The ground-state spin of spins 3/2 and 5/2 on a polyhedron of 4 triangles, 6 quadrilaterals and 1 hexagon

Sites 1, 3, 5 have spin s = 5/2; sites 2, 4, 6…12 have spin s = 3/2. H = Σ J Sᵢ·Sⱼ over 21 bonds:
J = 1 on the path 1–2–…–12, 1–6, 1–12, 2–11, 3–10, 4–9, 5–8, 7–9, 7–11, 7–12, 9–11
Without diagonalizing, which total spin from 0 to 21 has the least energy E(S)? M is the total Sᶻ.

Bounds, including those in the coupled state's steps, are rounded outwards (lower ones down, upper ones up). Differences and the percentage come from the printed bounds.

Lieb–Mattis fails on the loop 7–8–9–7, with its 3 antiferromagnetic bonds. A best collinear state turns 2, 4, 6, 8, 10, 12 down and frustrates 7–9, 7–11, 9–11, for an energy −60.75 + 2×6.75 = −47.25 and |M| = 3.

S(A) sums the spins on the sites A, and a ⊗ b → c gives the sizes of two spins and of their sum. In a coupled state Sᵢ acts as gᵢS(A) (projection theorem), with g = 1 at first. Joining A to B adds the energy K times the product S(A)·S(B), where K = Σ J gᵢgⱼ over the bonds between them:
  Align S(2,10,12) to 9/2: g = 1/3.
  Align S(5,7,9) to 11/2: g = 3/11 for s = 3/2 and 5/11 for s = 5/2, inner bonds 1×2.25 = 2.25.
  S(5,7,9) with S₈, 11/2 ⊗ 3/2 → 4: product (20 − 35.75 − 3.75)/2 = −9.75, K = 1×(5/11) + 2×1×(3/11) = 1, energy −9.75; g scales by (35.75 − 9.75)/20 = 13/10 and −3/10.
  S₁ with S(5,7,8,9), 5/2 ⊗ 4 → 13/2: product (48.75 − 8.75 − 20)/2 = 10, K = 0, energy 0; g scales by (8.75 + 10)/48.75 = 5/13 and 8/13.
  S(1,5,7,8,9) with S₆, 13/2 ⊗ 3/2 → 5: product (30 − 48.75 − 3.75)/2 = −11.25, K = 1×(5/13) + 1×(4/11) + 1×(12/55) = 691/715, energy −6219/572; g scales by (48.75 − 11.25)/30 = 5/4 and −1/4.
  S(1,5…9) with S₃, 5 ⊗ 5/2 → 15/2: product (63.75 − 30 − 8.75)/2 = 12.5, K = 0, energy 0; g scales by (30 + 12.5)/63.75 = 2/3 and 1/3.
  S(1,3,5…9) with S₄, 15/2 ⊗ 3/2 → 6: product (42 − 63.75 − 3.75)/2 = −12.75, K = 1×(1/3) + 1×(10/33) + 1×(2/11) = 9/11, energy −459/44; g scales by (63.75 − 12.75)/42 = 17/14 and −3/14.
  S(1,3…9) with S₁₁, 6 ⊗ 3/2 → 15/2: product (63.75 − 42 − 3.75)/2 = 9, K = 2×1×(17/77) = 34/77, energy 306/77; g scales by (42 + 9)/63.75 = 4/5 and 1/5.
  S(1,3…9,11) with S(2,10,12), 15/2 ⊗ 9/2 → 3: product (12 − 63.75 − 24.75)/2 = −38.25, K = 2×1×(85/273)×(1/3) + 2×1×(34/105)×(1/3) + 2×1×(68/385)×(1/3) + 3×1×(1/5)×(1/3) > 0.74119, energy < −28.350.
So min E ≤ 2.25 − 9.75 − 6219/572 − 459/44 + 306/77 − 28.350 < −53.180, with S = 3. A matrix-product state certifies E(2) ≤ −56.235. Any sector with a lower bound above that is out.

Split H − 4.05M into solvable pieces and their symmetry images, whose minima add up to a lower bound. M′ is a piece's own M:
  0.35 S₁·S₂ − 0.7M′ is least at 5/2 ⊗ 3/2 → 1: 0.35×(−5.25) − 0.7×1 = −2.5375; likewise S₁·S₆, S₂·S₃, S₃·S₄, S₄·S₅ and S₅·S₆
  0.2 S₁·S₁₂ − 0.55M′ is least at 5/2 ⊗ 3/2 → 2: 0.2×(−3.25) − 0.55×2 = −1.75; likewise S₃·S₁₀ and S₅·S₈
  0.55 S₂·S₁₁ − 0.55M′ is least at 3/2 ⊗ 3/2 → 0: 0.55×(−3.75) − 0.55×0 = −2.0625; likewise S₄·S₉ and S₆·S₇
  0.3 S₁·S(2,12) − 0.75M′ is least at 5/2 ⊗ 3 → 3/2: 0.3×(−8.5) − 0.75×(3/2) = −3.675; likewise S₁·S(6,12), S₃·S(2,10), S₃·S(4,10), S₅·S(4,8) and S₅·S(6,8)
  0.25 S₂·S(1,3,11) is least at 3/2 ⊗ 13/2 → 5: 0.25×(−11.25) = −2.8125; likewise S₄·S(3,5,9) and S₆·S(1,5,7)
  0.45 S(7,8,9)² − 1.4M′ is least at spin 3/2: 0.45×3.75 − 1.4×(3/2) = −0.4125; likewise S(7,11,12)² and S(9,10,11)²
  0.05 S(7,9,11)² − 0.1M′ is least at spin 1/2: 0.05×0.75 − 0.1×(1/2) = −0.0125
  0.1 S(1,7)·S(6,12) − 0.3M′ is least at 4 ⊗ 3 → 2: 0.1×(−13) − 0.3×2 = −1.9 [6 images]
Bonds in several pieces get their full J: 0.35 + 0.3 + 0.25 + 0.1 = 1 on 1–2; 2×0.3 + 0.2 + 2×0.1 = 1 on 1–12; 0.55 + 0.25 + 2×0.1 = 1 on 2–11; 0.9 + 0.1 = 1 on 7–8, 7–9 (and bonds equivalent by symmetry). The pieces' fields total 2×0.75 + 2×0.7 + 0.55 + 2×0.3 = 4.05 on 1…6; 2×1.4 + 0.55 + 2×0.3 + 0.1 = 4.05 on 7, 9, 11; 1.4 + 2×0.75 + 0.55 + 2×0.3 = 4.05 on 8, 10, 12. Subtract the squares' s(s+1) terms, 15.75. The sum is −6×2.5375 − 3×1.75 − 3×2.0625 − 6×3.675 − 3×2.8125 − 3×0.4125 − 0.0125 − 6×1.9 − 15.75 = −85.55, so at M = S, E(S) ≥ −85.55 + 4.05S. That reaches −56.235 at S ≈ 7.24, and excludes S ≥ 8.

A moment bound minimizes ⟨H⟩ requiring only ⟨O†O⟩ ≥ 0 for spin polynomials O of a given degree (at degree 3, scalars and vectors on connected sites), and that S² acts as S(S+1) in the moments used. Optimality adds two facts about a sector's lowest state: ⟨[H, Sᵢ·Sⱼ×Sₖ]⟩ = 0, and ⟨[O, [H, O]]⟩ ≥ 0 for O = Σ c Sᵢ·Sⱼ. Certified bounds on E(S) (costs are for S = 2), with a dash where one wasn't run:
S | multiplets | degree 1 (16 moments, <0.1 s) ≥ | degree 2 (426, 0.3 s) ≥ | + optimality (426, 0.7 s) ≥ | + degree 3 (2641, 10 s) ≥ | trial ≤
0 | 114,911 | −72.920 | −55.348 | – | – | –
1 | 329,685 | −74.892 | −56.573 | −56.419 | −55.976 | −55.566
2 | 502,417 | −74.859 | −56.959 | −56.851 | −56.487 | −56.235
3 | 614,579 | −73.457 | −56.263 | −56.154 | −55.867 | −55.812
4 | 659,205 | −71.473 | −54.290 | – | – | –
5 | 641,047 | −68.993 | −51.728 | – | – | –
6 | 574,037 | −66.016 | −48.634 | – | – | –
7 | 477,039 | −62.542 | −45.012 | – | – | –
The spins not listed are already excluded.

Degree 1 removes none; degree 2 removes S = 0 and 4 to 7; optimality removes S = 3; degree 3 removes S = 1. E(2) is enclosed to 0.252 (0.45% of 56.235). So the ground state has S = 2, and not the collinear 3. The lowest level of another spin lies between −55.976 + 56.235 = 0.259 and −55.812 + 56.487 = 0.675 higher. In H − hM, no higher spin crosses before h = −55.867 + 56.235 = 0.368.

Uncertified mean ⟨Sᶻᵢ⟩ at M = S = 2 in the last relaxation (trial state in brackets): 1.74 (1.74) on {1,3,5}, −0.92 (−0.93) on {2,4,6}, 0.73 (0.75) on {7,9,11}, −0.88 (−0.89) on {8,10,12}. Over all sites they add up to M, apart from rounding.